Temple and Schur bounds for Fe₄ as a square

All 4 sites are Fe³⁺ (s = 5/2). H = Σ J Sᵢ·Sⱼ over 4 bonds (model values, cm⁻¹):
J = 60 on 1–2, 3–4
J = 40 on 1–4, 2–3
Bound E(S), the lowest energy of total spin S, and find the ground state's spin.

Bounds are rounded outwards (lower ones down, upper ones up), and the squared elements w and the terms of Schur's sum are rounded up. Errors and differences come from the printed numbers.

With S(…) summing spins, H is H₀ = 40 S(1,3)·S(2,4) plus V = 20 S₁·S₂ + 20 S₃·S₄. If S(1,3) and S(2,4) have spins a and b, H₀ has Kambe's levels ε = −20 a(a+1) − 20 b(b+1) + 20 S(S+1). Piece by piece,
  20 S₁·S₂ ≥ −20×(5/2)×(5/2 + 1) = −175
  20 S₃·S₄ ≥ −20×(5/2)×(5/2 + 1) = −175
So V ≥ −175 − 175 = −350.

By Weyl, a sector's nth level is at least its nth ε − 350; ρ is this bound for n = 2. Its first Kambe state has ⟨H⟩ = η ≥ E, where each bond of V adds J × projection factors × the dot product of the groups it joins. V's squared elements w to other states follow from 6j symbols, and only nonzero ones are listed. Temple gives E ≥ η − Σw/(ρ − η) if η < ρ. The Schur complement gives E ≥ L if L < ρ and Σ w/(ε − 350 − L) ≤ η − L.

S = 0, 6 multiplets: (a, b) = (5, 5) at ε = −1200, (4, 4) at −800, (3, 3) at −480, (2, 2) at −240, …
  η = −1200 + 20×(1/2)×(1/2)×(−30) + 20×(1/2)×(1/2)×(−30) = −1500, and ρ = −1150.
  To (4, 4) at −800: w = (20 + 20)²×275/144 < 3056
  Temple: E ≥ −1500 − 3056/350 ≥ −1508.74.
  Schur: L = −1508.53 works, as 3056/358.53 ≤ 8.524 ≤ 8.53.

S = 1, 15 multiplets: (a, b) = (5, 5) at ε = −1160, (4, 5) at −960, (5, 4) at −960, (4, 4) at −760, …
  η = −1160 + 20×(1/2)×(1/2)×(−29) + 20×(1/2)×(1/2)×(−29) = −1450, and ρ = −1310.
  To (4, 4) at −760: w = (20 + 20)²×11/6 < 2933.4
  Temple: E ≥ −1450 − 2933.4/140 ≥ −1470.96.
  Schur: L = −1458.42 works, as 2933.4/348.42 ≤ 8.4192 ≤ 8.42.

Diagonalization certifies −1506.1758 ≤ E(0) ≤ −1506.1757. Errors from that upper end, relative to η − E ≈ −1500 + 1506.1757 = 6.1757, with Schur and Ritz keeping the lowest Kambe states exactly:
  Weyl: ≥ −1550 (710%)
  Temple: ≥ −1508.74 (42%)
  1 state: ≥ −1508.53 (38%), ≤ −1500 (100%)
  2 states: ≥ −1506.221 (0.73%), ≤ −1506.03 (2.4%)
  3 states: ≥ −1506.1765 (0.013%), ≤ −1506.1733 (0.039%)
Second-order perturbation theory, −1500 − 3056/400 ≈ −1507.64, is too low by 24% of η − E.

For other spins Weyl gives E(2) ≥ −1430 from (5, 5), E(3) ≥ −1310 from (5, 5), E(4) ≥ −1150 from (5, 5), and no less for the rest. So S = 0 is lowest, by between −1458.42 + 1506.1757 = 47.7557 and −1450 + 1506.1758 = 56.1758 cm⁻¹.